3-state Potts model on the diamond lattice, with J₁, J₂, J₄, J₅ and J₆

The infinite diamond lattice has sites (0,0,0), (1,1,1), repeated with periods (2,2,0), (2,0,2) and (0,2,2), with metric R² = x² + y² + z². Each site has one of 3 colours s, and H = Σ J δ(sᵢ, sⱼ), counting each pair once, with couplings labelled by symmetry class.

class | R² | example | pairs per site
1 | 3 | (0,0,0) to (1,1,1) | 2
2 | 8 | (0,0,0) to (2,2,0) | 6
4 | 16 | (0,0,0) to (4,0,0) | 3
5 | 19 | (0,0,0) to (3,3,1) | 6
6 | 24 | (0,0,0) to (4,2,2) | 12

Bound the ground-state energy per site, E₀, for (J₁, J₂, J₄, J₅, J₆) = (4, 2, 3, −2, −4), (20, −9, 13, −7, 6) and (3, 1, 1, 2, 1).

With spatial averages P = ⟨δ(sᵢ, sⱼ)⟩, the energy per site is E = 2J₁P₁ + 6J₂P₂ + 3J₄P₄ + 6J₅P₅ + 12J₆P₆. An inequality that holds in every state of a small cluster can be averaged over all the cluster's symmetry images. That makes it a linear constraint on these moments in any configuration, periodic or not. Below, a, b, c, … are the values on a cluster's sites, in order, and brackets give the classes of their pairs. Each step adds a constraint that the last optimum violates, and minimizes E again. The steps were picked from a wider search, with the final certificate known.

For (4, 2, 3, −2, −4), E = 8P₁ + 12P₂ + 9P₄ − 12P₅ − 48P₆. Term by term, E ≥ −60 at the moments (P₁, P₂, P₄, P₅, P₆) = (0, 0, 0, 1, 1).
On the triangle a (0,0,0), b (2,2,0), c (4,−2,2) [ab in class 2; ac, bc in 6], weights 1, 1, −1 give ⟨Σ N²⟩ = 3 + 2P₂ − 4P₆ ≥ 1, or L₁ = 1 + P₂ − 2P₆ ≥ 0. Here N is the total weight of the sites of one colour, and 3 integers with a given sum have the least Σ N² when as equal as possible. It was −1 at the last optimum; now linear programming gives E ≥ −48 at (0, 1, 0, 1, 1).
On the triangle a (0,0,0), b (4,0,0), c (2,4,2) [ab in 4; ac, bc in 6], weights 1, 1, −1 give ⟨Σ N²⟩ = 3 + 2P₄ − 4P₆ ≥ 1, or L₂ = 1 + P₄ − 2P₆ ≥ 0. It was −1; now E ≥ −39 at (0, 1, 1, 1, 1).
On (0,0,0), (1,1,1), (4,−2,2) [ab in 1; bc in 5; ac in 6], weights 1, 1, −1 give ⟨Σ N²⟩ = 3 + 2P₁ − 2P₅ − 2P₆ ≥ 1, or L₃ = 1 + P₁ − P₅ − P₆ ≥ 0. It was −1; now E ≥ −32 at (1/2, 0, 0, 1, 1/2).
On (2,−2,0), (0,0,0), (3,1,3) [ab in 2; ac, bc in 5], weights 1, 1, −1 give ⟨Σ N²⟩ = 3 + 2P₂ − 4P₅ ≥ 1, or L₄ = 1 + P₂ − 2P₅ ≥ 0. It was −1; now E ≥ −31 at (1, 1, 1, 1, 1).
The certificate is E + 31 = 11L₁ + 9L₂ + 8L₃ + L₄ + 2(1 − P₅), in which no term is negative. From above, a search of periodic cells suggests colour 1 everywhere. Per cell 4 of 4, 12 of 12, 6 of 6, 12 of 12 and 24 of 24 pairs are alike, which matches the optimum, so E₀ = −31.
Relative to the ordering energy (a uniformly random configuration’s energy minus this one’s), −31/3 + 31 = 62/3, the gap went 140%, 82%, 39%, 4.8%, 0, and dropping one constraint reopens it to 48% (L₁), 44% (L₂), 39% (L₃) or 4.8% (L₄). For general couplings the multipliers are −J₁ − 3J₄ − 6J₆ on L₁, 3J₄ on L₂, 2J₁ on L₃, J₁ + 6J₂ + 3J₄ + 6J₆ on L₄ and −4J₁ − 12J₂ − 6J₄ − 6J₅ − 12J₆ on (1 − P₅). Varying J₄ alone, the proof holds for 8/3 ≤ J₄ ≤ 10/3.

For (20, −9, 13, −7, 6), E = 40P₁ − 54P₂ + 39P₄ − 42P₅ + 72P₆. With L₁ to L₄, E ≥ −96 at (0, 1, 0, 1, 0).
On (0,0,0), (1,1,1), (3,3,1) [ab in 1; bc in 2; ac in 5], weights 1, 1, −1 give ⟨Σ N²⟩ = 3 + 2P₁ − 2P₂ − 2P₅ ≥ 1, or L₅ = 1 + P₁ − P₂ − P₅ ≥ 0. It was −1; now E ≥ −56 at (1, 1, 0, 1, 0).
On (0,0,0), (4,0,0), (2,2,0) [ac, bc in 2; ab in 4], weights 1, 1, −1 give ⟨Σ N²⟩ = 3 − 4P₂ + 2P₄ ≥ 1, or L₆ = 1 − 2P₂ + P₄ ≥ 0. It was −1; now E ≥ −97/2 at (1/4, 1/2, 0, 3/4, 0).
On the tetrahedron a (4,2,−2), b (0,0,0), c (0,4,0), d (4,2,2) [ad, bc in 4; ab, ac, bd, cd in 6], unit weights give ⟨Σ N²⟩ = 4 + 4P₄ + 8P₆ ≥ 4+1+1, or L₇ = −1 + 2P₄ + 4P₆ ≥ 0. It was −1; now E ≥ −131/4 at (5/8, 3/4, 1/2, 7/8, 0).
On the tetrahedron a (2,−2,0), b (0,0,0), c (2,2,0), d (−2,0,2) [ab, bc, bd in 2; ac in 4; ad, cd in 6], weights 1, −1, 1, 1 give ⟨Σ N²⟩ = 4 − 6P₂ + 2P₄ + 4P₆ ≥ 1+1, or L₈ = 1 − 3P₂ + P₄ + 2P₆ ≥ 0. It was −3/4; now E ≥ −61/2 at (1/4, 1/2, 0, 3/4, 1/4).
On a (0,0,0), b (4,0,0), c (2,2,0), d (1,1,1), e (3,3,1), f (3,1,3) [ad, cd, ce in 1; ac, bc, de, df, ef in 2; bd, be, bf, cf in a further class 3, with R² = 11; ab in 4; ae, af in 5], weights 2, 1, −1, 1, −1, −1 give ⟨Σ N²⟩ = 9 + 4P₁ − 8P₂ + 4P₄ − 8P₅ ≥ 1, or L₉ = 2 + P₁ − 2P₂ + P₄ − 2P₅ ≥ 0. It was −1/4; now E ≥ −30 at (0, 1/2, 0, 1/2, 1/4).
The certificate is E + 30 = 38L₅ + L₆ + (49/3)L₇ + (10/3)L₈ + 2L₉. Take colour 1 where x + y − z ≡ 0, 5 mod 6; colour 2 for 1, 2; otherwise colour 3 (6-site cell). Per cell 0 of 12, 18 of 36, 0 of 18, 18 of 36 and 18 of 72 pairs are alike, which matches the optimum, so E₀ = −30.
Relative to the ordering energy, 55/3 + 30 = 145/3, the gap went 137%, 54%, 38%, 5.7%, 1.0%, 0, and dropping one constraint reopens it to 19% (L₅), 33% (L₇), 5.2% (L₈) or 1.0% (L₉). Dropping just L₆ costs nothing. For general couplings the multipliers are 4J₁ + 6J₅ on L₅, 2J₁ + 3J₄ + 6J₅ − 6J₆ on L₆, (2J₁ + 3J₂ + 3J₄ + 3J₅ + 3J₆)/3 on L₇, (12J₆ − 4J₁ − 6J₂ − 6J₄ − 6J₅)/3 on L₈ and −2J₁ − 6J₅ on L₉. Varying J₆ alone, the proof holds for 31/6 ≤ J₆ ≤ 37/6.

For (3, 1, 1, 2, 1), E = 6P₁ + 6P₂ + 3P₄ + 12P₅ + 12P₆. With L₁ to L₉, E ≥ 3/2 at (0, 0, 1/2, 0, 0).
On the tetrahedron a (4,0,0), b (2,2,0), c (0,−2,2), d (1,−1,3) [cd in 1; ab in 2; ad, bd in 5; ac, bc in 6], unit weights give ⟨Σ N²⟩ = 4 + 2P₁ + 2P₂ + 4P₅ + 4P₆ ≥ 4+1+1, or L₁₀ = −1 + P₁ + P₂ + 2P₅ + 2P₆ ≥ 0. It was −1; now E ≥ 6 at (0, 0, 0, 0, 1/2).
On the tetrahedron a (3,−3,−1), b (0,0,0), c (1,1,1), d (2,0,2) [bc, cd in 1; bd in 2; ab, ad in 5; ac in 6], unit weights give ⟨Σ N²⟩ = 4 + 4P₁ + 2P₂ + 4P₅ + 2P₆ ≥ 4+1+1, or L₁₁ = −1 + 2P₁ + P₂ + 2P₅ + P₆ ≥ 0. It was −1/2, but (1/4, 0, 0, 1/8, 1/4) still reaches 6.
On the tetrahedron a (0,0,0), b (−2,2,0), c (−2,0,2), d (1,3,3) [ab, ac, bc in 2; ad, bd, cd in 5], unit weights give ⟨Σ N²⟩ = 4 + 6P₂ + 6P₅ ≥ 4+1+1, or L₁₂ = −1 + 3P₂ + 3P₅ ≥ 0. It was −5/8; now E ≥ 37/6 at (2/9, 1/3, 1/18, 0, 2/9).
On a (0,0,0), b (2,2,0), c (4,4,0), d (1,1,1), e (3,3,1), f (4,0,4), g (0,4,4), with [ab] for δ(a, b), add these lines, whose means follow the arrows:
  8([bd] + [be]) − 2([ad] + [ce]) → 12P₁
  8[de] − ([ab] + [bc]) → 6P₂
  8([df] + [dg] + [ef] + [eg]) → 32P₅
  5([bf] + [bg]) → 10P₆
  5[fg] − ([ac] + [af] + [ag] + [cf] + [cg]) → 0, in a further class 8, with R² = 32
Over 3⁷ states the least sum is 8, so L₁₃ = −4 + 6P₁ + 3P₂ + 16P₅ + 5P₆ ≥ 0. It was −5/9; now E ≥ 44/7 at (17/84, 23/84, 2/21, 5/84, 17/84).
On a (0,2,−2), b (−2,−2,0), c (2,−2,0), d (0,0,0), e (−2,0,2), f (2,0,2), g (0,2,2) [ad, bd, be, cd, cf, de, df, dg, eg, fg in 2; ag, bc, ef in 4; ab, ac, ae, af, bf, bg, ce, cg in 6], unit weights give ⟨Σ N²⟩ = 7 + 20P₂ + 6P₄ + 16P₆ ≥ 9+4+4, or L₁₄ = −5 + 10P₂ + 3P₄ + 8P₆ ≥ 0. It was −5/14; now E ≥ 51/8 at (3/16, 5/16, 1/8, 1/16, 3/16).
On a (0,−2,−2), b (−2,0,−2), c (2,0,−2), d (0,2,−2), e (−2,−2,0), f (2,−2,0), g (−2,2,0), k (2,2,0), l (0,−2,2), m (−2,0,2), o (2,0,2), p (0,2,2), add:
  2([ab] + [ac] + [ae] + [af] + [bd] + [be] + [bg] + [cd] + [cf] + [ck] + [dg] + [dk] + [el] + [em] + [fl] + [fo] + [gm] + [gp] + [ko] + [kp] + [lm] + [lo] + [mp] + [op]) → 48P₂
  7([ad] + [al] + [bc] + [bm] + [co] + [dp] + [ef] + [eg] + [fk] + [gk] + [lp] + [mo]) → 84P₄
  10([ag] + [ak] + [am] + [ao] + [bf] + [bk] + [bl] + [bp] + [ce] + [cg] + [cl] + [cp] + [de] + [df] + [dm] + [do] + [eo] + [ep] + [fm] + [fp] + [gl] + [go] + [kl] + [km]) → 240P₆
Over 3¹² states the least sum is 72, so L₁₅ = −6 + 4P₂ + 7P₄ + 20P₆ ≥ 0. It was −1/8; now E ≥ 333/52 at (19/104, 4/13, 1/13, 3/52, 11/52).
The certificate is E − 333/52 = (99/260)L₇ + (6/5)L₁₁ + (3/5)L₁₃ + (27/130)L₁₄ + (3/13)L₁₅. Take colour 1 at (0,4,−4), (1,1,−3), (0,0,0), (1,5,1), (0,2,2), (3,1,3), (2,0,6), (1,3,7); colour 2 at (2,0,−2), (1,3,−1), (0,4,0), (1,1,1), (0,0,4), (1,5,5), (0,2,6), (3,1,7); otherwise colour 3, with periods (2,2,0), (4,−4,0), (0,0,12) (24-site cell). Per cell 6 of 48, 48 of 144, 0 of 72, 18 of 144 and 72 of 288 pairs are alike, and the moments are (1/8, 1/3, 0, 1/8, 1/4), so 333/52 ≤ E₀ ≤ 29/4. The gap, (6/5)·(1/12) + (3/5)·1 + (27/130)·(1/3) + (3/13)·(1/3) = 11/13, comes from L₁₁ = 1/12, L₁₃ = 1, L₁₄ = 1/3 and L₁₅ = 1/3. The search did not close it.
Relative to the ordering energy, 13 − 29/4 = 23/4, the gap went 100%, 22%, 22%, 19%, 17%, 15%, 15%, and dropping one constraint widens it to 19% (L₁₁), 19% (L₁₃) or 16% (L₁₄). Dropping another loses only 0.32% (L₇) or 0.50% (L₁₅) of that energy. The simpler choice of colour 1 at (0,0,0), (−2,2,0), (1,1,1), (0,−2,2), (−1,1,3); colour 2 at (3,3,1), (2,0,2), (1,3,3), (0,0,4), (1,1,5); otherwise colour 3, with periods (4,4,0), (4,0,4), (0,4,4) (16-site cell) has moments (1/8, 7/24, 0, 1/8, 7/24), so the certificate's nonzero terms are L₇ = 1/6, L₁₁ = 1/12, L₁₃ = 13/12, L₁₄ = 1/4 and L₁₅ = 1, and it lies (99/260)·(1/6) + (6/5)·(1/12) + (3/5)·(13/12) + (27/130)·(1/4) + (3/13)·1 = 57/52 above the lower bound.

The searches whose results were kept took 4 s.